Hydrogen in a hard sphere with a transverse electric field and a magnetic field

In atomic units and without spin, H = ½(p + A)² − 1/r + 0.03x, with A = 0.1(−y, x, 0), in the continuum ball r < 6, with ψ = 0 at its wall. Enclose E, the lowest level with even parity in z. Levels are counted within that sector.

Bounds are rounded outwards (lower ones and floors down, upper ones up). Gaps come from the printed numbers.

Split off U = 0.03x + 0.005(x² + y²), which is at least −0.18 in the ball. The rest, including 0.1L_z, separates, and local energies bound its first levels:
level | orbital (m) | at least | with U = −0.18
1 | 1s | −0.4993 | −0.6793
2 | 2p (−1) | −0.1556 | −0.3356
3 | 3d (−2) | −0.0197 | −0.1997
4 | 2s | 0.0127 | −0.1673
5 | 2p (1) | 0.0444 | −0.1356
6 | 4f (−3) | 0.1215 | −0.0585

Try f = (6 − r)Y(0, 0), where Y(ℓ, m) are normalized spherical harmonics with Condon–Shortley signs.
  xY(0, 0) = r[−(√6/6)Y(1, 1) + (√6/6)Y(1, −1)], and ⟨r⟩ = 3.
  (x² + y²)Y(0, 0) = r²[(2/3)Y(0, 0) − (2√5/15)Y(2, 0)], and ⟨r²⟩ = 72/7.
With ⟨½p²⟩ = 5/36 and ⟨1/r⟩ = 5/12, E ≤ 5/36 − 5/12 + 6/175 ≤ −0.2434, and the variance is 0.09789. Temple's bound E ≥ ⟨H⟩ − variance/(ρ − ⟨H⟩) needs a floor ρ under level 2 but above ⟨H⟩, and −0.3356 is too low.

To raise it, replace U by sU − 0.18(1 − s), so that every level rises with s. A floor ρ for one level then stays valid at larger s. There, each negative root of (H − ρ)v = μ(H − ρ)²v in a basis gives a floor ρ + 1/μ for one of the levels below (Lehmann). With 455 polynomials, and each s chosen beforehand from their Ritz values:
s | floor used | new floors, from level 1 | seconds, given the matrices
0.3 | −0.0585 for level 6 | −0.6226, −0.2709, −0.1281, −0.1036, −0.0668 | 0.08
0.4 | −0.0668 for level 5 | −0.6038, −0.2501, −0.1047, −0.0833 | 0.07
0.45 | −0.0833 for level 4 | −0.5944, −0.2398, −0.0931 | 0.07
1 | −0.0931 for level 3 | −0.4917, −0.1318 | 0.07
With ρ = −0.1318 as the floor for level 2, the single function f gives about −0.24349 − 0.09789/0.1117, so E ≥ −1.12. Three orthogonal functions, each normalized, do better:
function | row of H | row of H² | coefficient
(6 − r)Y(0, 0) | −0.2435, 0.2432, 0.0393 | 0.1572, −0.1082, −0.0049 | 5
(6 − r)(r − 3)Y(0, 0) | 0.2432, 0.0400, 0.0260 | −0.1082, 0.3287, 0.0190 | −1
r(6 − r)Y(1, −1) | 0.0393, 0.0260, −0.0400 | −0.0049, 0.0190, 0.0613 | −1
That mixture has ⟨H⟩ ≈ −8.8605/27 ≈ −0.3282, ⟨H²⟩ ≈ 5.489/27 ≈ 0.2033 and variance 0.0956, so −0.82 ≤ E ≤ −0.32.

Lehmann's lower bound is Temple's for the best mixture. Here it and Ritz's upper bound use polynomials in r, x, y and z that vanish at the wall, and Δ ≈ 0.360 is the distance to level 2.
degree | functions | Lehmann from −0.3356 | Lehmann from −0.1318 | Ritz | gap/Δ | seconds, given the matrices
1 | 1 | no bound | −1.12 | −0.24 | 2.4 | 0.004
2 | 4 | −3.1 | −0.81 | −0.38 | 1.2 | 0.005
3 | 10 | −1.22 | −0.71 | −0.46 | 0.69 | 0.003
4 | 20 | −0.71 | −0.568 | −0.487 | 0.23 | 0.004
5 | 35 | −0.518 | −0.5009 | −0.4912 | 0.027 | 0.005
7 | 84 | −0.49176 | −0.491683 | −0.491632 | 1.4e-4 | 0.007
9 | 165 | −0.49163345 | −0.491633320 | −0.491633225 | 2.6e-7 | 0.02

The best function has ⟨x⟩ ≈ −0.115 (f has 0) and ⟨x² + y²⟩ ≈ 1.86 (f has 6.86), and its largest weights are 0.9961 on Y(0, 0), 0.0027 on Y(1, −1), 0.0011 on Y(1, 1), 4.6e-5 on Y(2, 0) and 1.4e-5 on Y(2, −2) (uncertified).

Scaling the applied fields:
factor | steps in s | level 2's floor before | after | lower | upper
0.1 | 0 | −0.0836 | −0.0836 | −0.499200 | −0.499199
0.3 | 1 | −0.1396 | −0.0891 | −0.498577 | −0.498576
0.7 | 1 | −0.2516 | −0.1207 | −0.495495 | −0.495494
1 | 4 | −0.3356 | −0.1318 | −0.491634 | −0.491633
1.3 | 5 | −0.4196 | −0.1454 | −0.486524 | −0.486523